Classical Heisenberg spins on the 1/5-depleted square lattice, with J₁, J₁′ and J₂′

The infinite 1/5-depleted square lattice consists of the integer points (x, y) with x + 2y not divisible by 5, with metric R² = x² + y². Each site has a classical unit vector S in three dimensions, and H = Σ J Sᵢ·Sⱼ, counting each pair once, with couplings labelled by symmetry class.

class | R² | example | pairs per site
1 | 1 | (1,0) to (2,0) | 1
1′ | 1 | (0,1) to (1,1) | 1/2
2′ | 2 | (1,0) to (2,1), ends share 2 class-1 neighbours | 1/2

Bound the ground-state energy per site, E₀, for (J₁, J₁′, J₂′) = (5, 3, 1), (20, −15, 6), (−3, 1, 2) and (−3, −1, 2).

The Luttinger–Tisza method relaxes |S| = 1 on every site to ⟨|S|²⟩ = 1 on average. The energy is then a quadratic form in Fourier modes, so E₀ ≥ min λ(k), where λ is the lowest eigenvalue of Λ = ½ Σ J e^(ik·r), summed over the separations r from one sublattice to another. Here k·r = ux + vy, and the sublattices are those of (0,1), (0,2), (1,0) and (1,1). The nonzero upper entries are
Λ₁₂ = Λ₃₄ = (1/2)J₁ e^(iv)
Λ₁₃ = Λ₂₄ = (1/2)J₁ e^(−iu)
Λ₁₄ = (1/2)J₁′ e^(iu) + (1/2)J₂′ e^(i(−u+v))
Λ₂₃ = (1/2)J₁′ e^(iv) + (1/2)J₂′ e^(i(−u−v))

Symmetric points of the zone, with some exact eigenvalues, are:
k₁ = (0°, 0°): (−J₁′ − J₂′)/2 (×2), (J₁′ + J₂′ − 2J₁)/2, (2J₁ + J₁′ + J₂′)/2
k₂ = (36°, 72°): (−J₁′ − J₂′)/2, (J₁′ − J₂′)/2, and two more
k₃ = (108°, 36°): (J₂′ − 2J₁ − J₁′)/2, (J₁′ − J₂′)/2 (×2), (2J₁ − J₁′ + J₂′)/2

For (5, 3, 1), in terms of each class's mean C = ⟨Sᵢ·Sⱼ⟩, the energy per site is E = 5C₁ + (3/2)C₁′ + (1/2)C₂′ ≥ −7. A squared sum of the spins a, b, c, … of a cluster is never negative, and averaging it over the cluster's symmetry images constrains these means. Brackets give the classes of its pairs.
On the right triangle a (1,0), b (2,0), c (1,1) [ab, ac in class 1; bc in 2′], ⟨|2a + b + c|²⟩ = 6 + 8C₁ + 2C₂′, so L₁ = 3 + 4C₁ + C₂′ ≥ 0. So E + 6 = (1/2)L₁ + 3(1 + C₁) + (3/2)(1 + C₁′) ≥ 0.
In floating point, λ = −3, −4.7202, −6 at the symmetric points. The least found is −6, at k₃.
Collinear spins at azimuth k·r + φ on the site at r (one φ for each sublattice), with k = (108°, 36°), φ = (0°, 144°, −72°, 72°), all at polar angle 90° (as whenever none is given), have C = (−1, −1, 1) and E = −6. So E₀ = −6. Relative to the size of the upper bound, the gaps were 17% (bonds) and 0 (squares). The lower bound used only ⟨|S|²⟩ = 1, so it holds for every mode. The uniform mode has eigenvalue 7, so at magnetization M, E ≥ −6 + 13M², and a field h ≥ 26, which adds −hM, saturates the spins.

For (20, −15, 6), E = 20C₁ − (15/2)C₁′ + 3C₂′ ≥ −61/2. Better, E + 49/2 = 3L₁ + 8(1 + C₁) + (15/2)(1 − C₁′) ≥ 0.
Here λ = −49/2, −18.3600, −21/2 at the symmetric points. The least found is −49/2, at k₁.
Collinear spins with k = (0°, 0°), φ = (0°, 180°, 180°, 0°) have C = (−1, 1, 1) and E = −49/2. So E₀ = −49/2. The gaps were 24% (bonds) and 0 (squares).

For (−3, 1, 2), E = −3C₁ + (1/2)C₁′ + C₂′ ≥ −9/2.
On the square a (1,0), b (2,0), c (1,1), d (2,1) [ab, ac, bd, cd in 1; ad, bc in 2′], ⟨|a − b − c + d|²⟩ = 4 − 8C₁ + 4C₂′, so L₂ = 1 − 2C₁ + C₂′ ≥ 0. So E + 5/2 = L₂ + (1 − C₁) + (1/2)(1 + C₁′) ≥ 0.
Here λ = −3/2, −2.0414, −5/2 at the symmetric points. The least found is −5/2, at k₃.
Collinear spins with k = (108°, 36°), φ = (0°, −36°, 108°, 72°) have C = (1, −1, 1) and E = −5/2. So E₀ = −5/2. The gaps were 80% (bonds) and 0 (squares).

For (−3, −1, 2), E = −3C₁ − (1/2)C₁′ + C₂′ ≥ −9/2. Better, E + 5/2 = L₂ + (1 − C₁) + (1/2)(1 − C₁′) ≥ 0.
Here λ = −5/2, −2.0414, −3/2 at the symmetric points. The least found is −5/2, at k₁.
Collinear spins with k = (0°, 0°), φ = (0°, 0°, 0°, 0°) have C = (1, 1, 1) and E = −5/2. So E₀ = −5/2. The gaps were 80% (bonds) and 0 (squares).